Hg–H stretches of HgH₂ with 3 quanta

In HgH₂, take 2 Hg–H bonds that share their Hg atom, and no other motion. With Δrᵢ a bond's extension and Morse parameters a = 1.48 Å⁻¹, let xᵢ = aᵢΔrᵢ ∈ ℝ, pᵢ = −i∂/∂xᵢ and yᵢ = 1 − exp(−xᵢ). Masses, angles and B3LYP/def2-TZVPP force constants, rounded, give in cm⁻¹

H = 36.8(p₁² + p₂²) − 0.37p₁p₂ + 26500(y₁² + y₂²) + 3260y₁y₂.

With eigenvalues E₀ ≤ E₁ ≤ … counted by multiplicity, enclose the cluster E₆ to E₉, in which the bonds share 3 quanta. All claims are about this model, not about experiment.

Bounds, including derived ones and the highest Ritz value, are rounded outwards (lower ones down, upper ones up), and the fraction paid for each cross term is rounded up. Percentages come from the printed numbers.

Uncoupled, the Morse levels are 1975.044(v + ½) − 36.8(v + ½)². In products of those states the cluster's diagonal energies are 7448.1 for |30⟩, |03⟩; 7604.4 for |21⟩, |12⟩. Moving one quantum gives elements such as ⟨30|H|21⟩ = 85.8 and ⟨21|H|12⟩ = 99.2; for harmonic bonds 1 and 2 with a single quantum it would be −0.185·26.83 + 1630/26.83 = 55.8, where 26.83 is √(26500/36.8). The eigenvalues of this block are the usual local-mode estimate, and are not bounds.

To count levels, pay for each cross term out of its two squares (2|ab| ≤ a² + b²). That leaves 0.994 of the pᵢ² terms and 0.938 of the yᵢ² terms, so H is at least a sum of Morse oscillators with levels 1907.091(v + ½) − 36.5792(v + ½)². It gives E₆ ≥ 7171.1, which is 213 too low. But it has just 10 states with at most 3 quanta, and the lowest of the others, |04⟩, proves E₁₀ ≥ 8785.5.

That is 1051 above the highest Ritz value in those 10 products, 7734.38, so Temple's inequality, with that Ritz vector's variance, gives E₉ ≥ 7710.65. For the other levels it would divide by spacings inside the cluster. Lehmann's method needs only the outer gap: if (H − λ)(H − 8785.5) is negative on a j-dimensional space, then E_(10−j) > λ. The table gives the distance between Lehmann's and Ritz's bounds before rounding (but with their floating-point margins), for three levels and for the widest in the cluster, which is also given relative to the cluster's spread of 342.

quanta in the basis | functions | E₀ | E₆ | E₉ | widest | widest/spread | time
≤ 3 | 10 | 0.0033 | 16 | 24 | 24 | 7.0% | 20 ms
≤ 5 | 21 | 3.6×10⁻⁵ | 1.2 | 4.8 | 4.8 | 1.4% | 20 ms
≤ 7 | 36 | 1.0×10⁻⁶ | 0.044 | 0.034 | 0.044 | 0.013% | 30 ms
≤ 9 | 55 | 1.8×10⁻⁷ | 0.0019 | 0.00097 | 0.0019 | 0.00056% | 30 ms

The best enclosures are 1956.64260 ≤ E₀ ≤ 1956.64261 and the following. The last column is the Ritz state's weight on products with all quanta in one bond, uncertified.

level | enclosure | block's eigenvalue | which is | weight
E₆ | [7383.9802, 7383.9823] | 7389.29 | too high | 0.66
E₇ | [7414.3111, 7414.3126] | 7420.19 | too high | 0.91
E₈ | [7557.6223, 7557.6239] | 7563.85 | too high | 0.33
E₉ | [7726.21489, 7726.21587] | 7731.58 | too high | 0.09

The same calculation encloses the lower clusters. The lowest 2 levels of a cluster span [105.38, 105.39] with 1 quantum, [66.638, 66.639] with 2 and [30.328, 30.333] with 3. So for these Hg–H bonds the span provably shrinks from 1 to 3 quanta.

Gaps and ratios use the printed bounds unless stated. Intermediate decimals and uncertified values are each rounded from full precision.